Two-electron density-matrix bounds for the 1-borylallyl radical (H₂BCHCHCH₂) with its C2–C3–B–H5 dihedral at 140°, (3e, 4o)

The model geometry is planar Cs, with these bond lengths in Å: C1–C2 1.36; C2–C3 1.40; B–C3 1.52; C1–H1 1.08; C1–H2 1.08; C2–H3 1.08; C3–H4 1.09; B–H5 1.17; B–H6 1.17. Angles: C3–C2–C1 124°, B–C3–C2 124°, H3–C2–C1 118°, H1–C1–C2 122°, H2–C1–C2 121°, H4–C3–C2 115°, H5–B–C3 120°, H6–B–C3 120°. Dihedrals: B–C3–C2–C1 180°, C3–C2–C1–H1 180°, H5–B–C3–C2 180°. From there the two halves turn rigidly about B–C3, until the dihedral C2–C3–B–H5 is 140°. H is the Coulomb Hamiltonian of 3 electrons in the 4 natural orbitals of a doublet CASSCF/6-31G solution, with 13 inner orbitals kept full. This finite model is defined by its integrals in double precision, and its lower bounds say nothing about the continuum.

Orbitals (main atomic weights; outer means beyond the valence shells):
1: π(C–C); C2 2p 48%, C1 2p 29%
2: mixed; C3 2p 49%, C1 2p 39%
3: π*(C–C); C2 2p 51%, C1 2p 30%
4: partly outer

The determinant Φ with occupations |2100⟩ and unpaired spins up lies at −141.6501 hartree. E is H's lowest doublet eigenvalue, in millihartree (mEh) from there, and −E will be called the correlation energy. How closely does each positivity condition bound E, and what does it forbid?

Energy bounds are rounded outwards (lower ones down, upper ones up). The gaps and percentages that follow come from the printed numbers, and are rounded up where marked ≤.

⟨H⟩ is linear in the one- and two-electron density matrices (the moments), so its minimum under conditions that every state obeys is a lower bound, here certified in interval arithmetic. The minimizing moments are called the optimum. With annihilators a, occupations n = a†a and their total N, ⟨B†B⟩ ≥ 0 for any linear combination B of monomials aa (D), a†a† (Q) or a†a (G). With S_z = S = 1/2, the sum rules are ⟨X(N↑ − 2)⟩ = ⟨X(N↓ − 1)⟩ = ⟨XS₊⟩ = 0 for X = 1 or a†a. They fix 1 ↑↑, 2 ↑↓ and 0 ↓↓ electron pairs, and 1, 6 and 3 hole pairs. The 198 distinct moments fill blocks of these sizes.
operators | size
D, Q, ΔS_z = 0 | 16
D, Q, ΔS_z = ±1 | 6
G, ΔS_z = 0 | 32
G, ΔS_z = ±1 | 16

H couples Φ by V = 103 mEh to a function with occupations |1110⟩ that lies Δ = 449 above it, so those two alone reach about Δ/2 − √(V² + Δ²/4) = −23. Full CI (20 doublet functions) gives a state Ψ with the leading weights |2100⟩ 0.925, |1110⟩ 0.050, |0120⟩ 0.021, |1020⟩ 0.00074, |0201⟩ 0.00058, |1011⟩ 0.00040 and occupations 1.903, 0.999, 0.095, 0.003. Ψ proves E ≤ −42.2248 and is numerically exact, so a lower bound's gap to that is its own slack. Among cheaper upper bounds, CISD (18 functions) gives −42.155, with excitations counted by orbital occupations.

In the ladder, Pauli caps each spin orbital at one electron. An eigenvalue is the least value of a condition's mean square over B with coefficients of norm 1, and the last column has those below −10⁻⁵ of the next two conditions, at each optimum.
conditions | E ≥ | gap | gap over −E | seconds | eigenvalues
D | −134.1 | 91.8752 | 218% | 0.01 | Q −0.48, G −0.72
D+Pauli | −134.1 | 91.8752 | 218% | 0.01 | Q −0.48, G −0.72
DQ | −43.901 | 1.6762 | 4.0% | 0.02 | G −0.020
DG | −42.2249 | 0.0001 | ≤ 0.00024% | 0.03 | –
DQG | −42.2249 | 0.0001 | ≤ 0.00024% | 0.04 | –

The D+Pauli optimum violates Q, for example on orbitals 1 [π(C–C)] and 2 [mixed]. Take B₁ = a†₁↑a†₁↓ and B₂ = a†₂↑a†₂↓.
rounded mean of | Ψ | D+Pauli
B₁†B₁ = (1−n₁↑)(1−n₁↓) = 1 − n₁↑ − n₁↓ + n₁↑n₁↓ | 0.023 | 0.204
B₂†B₂ = (1−n₂↑)(1−n₂↓) = 1 − n₂↑ − n₂↓ + n₂↑n₂↓ | 0.002 | 0.203
B₁†B₂ = a₁↓a₁↑a†₂↑a†₂↓ = a†₂↑a†₂↓a₁↓a₁↑ | 0.000 | −0.655
In the last column the cross term's size exceeds the Cauchy–Schwarz limit √(0.204×0.203) = 0.203. For B = B₁ + B₂, ⟨B†B⟩ = 0.204 + 0.203 − 2×0.655 = −0.903, against 0.025 in Ψ. In all, Q closes 98% of the D+Pauli gap. Imposing this 2×2 block alone gives E ≥ −65.2, or 76% of the gain from Q. All of Q on these 2 orbitals gives E ≥ −55.14, or 88% of that gain.

The DQ optimum violates G, for example on orbitals 1 [π(C–C)], 2 [mixed], 3 [π*(C–C)] and 4 [partly outer]. Take B₁ = a†₃↑a₂↑, B₂ = a†₁↓a₂↓ and B₃ = a†₁↑a₄↑.
rounded mean of | Ψ | DQ
B₁†B₁ = n₂↑(1−n₃↑) = n₂↑ − n₂↑n₃↑ | 0.935 | 0.935
B₂†B₂ = (1−n₁↓)n₂↓ = n₂↓ − n₁↓n₂↓ | 0.035 | 0.033
B₃†B₃ = (1−n₁↑)n₄↑ = n₄↑ − n₁↑n₄↑ | 0.001 | 0.004
B₁†B₂ = a†₂↑a₃↑a†₁↓a₂↓ = a†₁↓a†₂↑a₃↑a₂↓ | −0.176 | −0.175
B₁†B₃ = a†₂↑a₃↑a†₁↑a₄↑ = −a†₁↑a†₂↑a₄↑a₃↑ | −0.006 | −0.060
B₂†B₃ = a†₂↓a₁↓a†₁↑a₄↑ = −a†₁↑a†₂↓a₄↑a₁↓ | 0.001 | −0.001
For B = B₁ + 3B₂ + 3B₃, the last column gives ⟨B†B⟩ = 0.935 + 9×0.033 + 9×0.004 − 6×0.175 − 6×0.060 − 18×0.001 = −0.160, against 0.185 in Ψ. In all, G closes 99.99% of the DQ gap. Imposing this 3×3 block alone gives E ≥ −43.115, or 47% of the gain from G.

The optima's moments, here and above, are uncertified. In this selection, n with no arrow counts both spins, and S is an orbital's spin.
rounded mean of | Ψ | DQG | DQ
n₁ | 1.903 | 1.903 | 1.903
n₂ | 0.999 | 0.999 | 0.996
n₃ | 0.095 | 0.095 | 0.095
n₄ | 0.003 | 0.003 | 0.006
a†₃↑a†₃↓a₁↓a₁↑ | −0.141 | −0.141 | −0.139
a†₄↑a†₄↓a₁↓a₁↑ | −0.015 | −0.015 | −0.024
S₁·S₂ | −0.025 | −0.025 | −0.024
S₁·S₃ | 0.013 | 0.013 | 0.012

So −42.2249 ≤ E ≤ −42.2248.